The vorticity at which a superconducting disc nucleates in a non-uniform field

The linearized Ginzburg–Landau operator H = (−i∇ − A)² acts on the continuum disc r < 1, with ∂ψ/∂r = −2ψ at r = 1. The field is B = 10 − 8r², plus a line of 0.5 flux quanta at the centre, where ψ vanishes, so A_φ = 0.5/r + 5r − 2r³. Which angular factor e^(imφ) has the lowest level E, and what is E?

Bounds, including those on the potential, are rounded outwards (lower ones down, upper ones up). Gaps come from the printed numbers.

The enclosed flux is Φ = 0.5 + 5r² − 2r⁴ quanta, and sector m has the potential (m − Φ)²/r². Since 0.5 ≤ Φ ≤ 3.5, any m < 0 or m > 4 has a higher potential everywhere than the nearer of those two, and can't be lowest. Put x = r² and write the radial function as r^|m − 0.5| f(x). For f > 0 obeying the boundary conditions, a sector's lowest level lies within the range of Hf/f (Barta). When its numerator and denominator are expanded in x^j(1 − x)^(n − j), with n the larger degree, Hf/f is a weighted mean of the ratios of their coefficients. Numerical solutions suggest separating the sectors at 6.8.

The potential alone exceeds 9.5 for m = 0.

m = 2: Hf = −4x f″ − 10f′ − (15 − 31x + 20x² − 4x³)f, with f′(1) = −(7/4)f(1).
  f = 51 − 109x + 135x² − 119x³ + 73x⁴ − 28x⁵ + 5x⁶, f′ = −109 + 270x − 357x² + 292x³ − 140x⁴ + 30x⁵,
  Hf/f = (325 − 564x + 2x² + 1930x³ − 4280x⁴ + 4703x⁵ − 2879x⁶ + 1007x⁷ − 212x⁸ + 20x⁹)/(51 − 109x + 135x² − 119x³ + 73x⁴ − 28x⁵ + 5x⁶).
The ratios are 325/51 ≈ 6.373, 2361/350 ≈ 6.746, 7190/1099 ≈ 6.542, 13452/2058 ≈ 6.536, 16708/2516 ≈ 6.641, 13793/2073 ≈ 6.654, 7519/1148 ≈ 6.550, 2688/411 ≈ 6.540, 584/86 ≈ 6.791, 52/8 ≈ 6.500, all below 6.8.

m = 1: Hf = −4x f″ − 6f′ − (5 − 27x + 20x² − 4x³)f, with f′(1) = −(5/4)f(1).
  f = 74 − 147x + 187x² − 178x³ + 129x⁴ − 69x⁵ + 24x⁶ − 4x⁷, f′ = −147 + 374x − 534x² + 516x³ − 345x⁴ + 144x⁵ − 28x⁶,
  Hf/f = (512 − 1007x + 1092x² − 113x³ − 2189x⁴ + 4392x⁵ − 4435x⁶ + 2564x⁷ − 864x⁸ + 176x⁹ − 16x¹⁰)/(74 − 147x + 187x² − 178x³ + 129x⁴ − 69x⁵ + 24x⁶ − 4x⁷).
The ratios are 512/74 ≈ 6.92, 4113/593 ≈ 6.94, 15069/2194 ≈ 6.87, 33811/4906 ≈ 6.89, 50528/7311 ≈ 6.91, 52179/7565 ≈ 6.90, 37813/5492 ≈ 6.89, 19013/2756 ≈ 6.90, 6294/913 ≈ 6.89, 1228/180 ≈ 6.82, 112/16 ≈ 7.00, all above 6.8.

m = 3: Hf = −4x f″ − 14f′ − (25 − 35x + 20x² − 4x³)f, with f′(1) = −(9/4)f(1).
  f = 35 − 80x + 95x² − 71x³ + 31x⁴ − 6x⁵, f′ = −80 + 190x − 213x² + 124x³ − 30x⁴,
  Hf/f = (245 − 195x − 1189x² + 3616x³ − 4580x⁴ + 3035x⁵ − 1114x⁶ + 244x⁷ − 24x⁸)/(35 − 80x + 95x² − 71x³ + 31x⁴ − 6x⁵).
The ratios are 245/35 ≈ 7.00, 1765/200 ≈ 8.83, 4306/515 ≈ 8.36, 6107/779 ≈ 7.84, 5990/751 ≈ 7.98, 3990/468 ≈ 8.53, 1601/183 ≈ 8.75, 342/41 ≈ 8.34, 38/4 ≈ 9.50, all above 6.8.

m = 4: Hf = −4x f″ − 18f′ − (35 − 39x + 20x² − 4x³)f, with f′(1) = −(11/4)f(1).
  f = 48 − 112x + 117x² − 63x³ + 14x⁴, f′ = −112 + 234x − 189x² + 56x³,
  Hf/f = (336 + 644x − 4509x² + 7520x³ − 5735x⁴ + 2274x⁵ − 532x⁶ + 56x⁷)/(48 − 112x + 117x² − 63x³ + 14x⁴).
The ratios are 336/48 ≈ 7.00, 2996/224 ≈ 13.38, 6411/453 ≈ 14.15, 6395/522 ≈ 12.25, 3895/372 ≈ 10.47, 1815/162 ≈ 11.20, 562/39 ≈ 14.41, 54/4 ≈ 13.50, all above 6.8.

So the ground state has m = 2. Polynomials fitted to flatten Hf/f about the numerical energies, checked exactly, for it and for m = 1, which lies about 0.308 higher:
degree | E ≥ | E ≤ | m = 1 level ≥ | ≤ | E's gap/splitting | seconds
3 | 3.3 | 8.4 | 4.7 | 8.0 | 17 | 0.01
4 | 5.9 | 7.2 | 6.43 | 7.19 | 4.2 | 0.01
6 | 6.573 | 6.614 | 6.888 | 6.916 | 0.13 | 0.02
8 | 6.59389 | 6.59471 | 6.90237 | 6.90296 | 0.0027 | 0.04
11 | 6.5943030 | 6.5943043 | 6.90266664 | 6.90266756 | 4.2e-6 | 0.04

The candidate sectors' lowest levels are about 15.310 (m = 0), 6.9027 (m = 1), 6.5943 (m = 2), 8.403 (m = 3) and 12.429 (m = 4).

The lowest sector as B is scaled, with the flux line fixed:
factor | m | lower | upper
0.3 | 1 | 4.1045 | 4.1046
0.55 | 1 | 4.4672 | 4.4673
0.85 | 1 | 5.8639 | 5.8640
1 | 2 | 6.5943 | 6.5944
1.1 | 2 | 6.9245 | 6.9246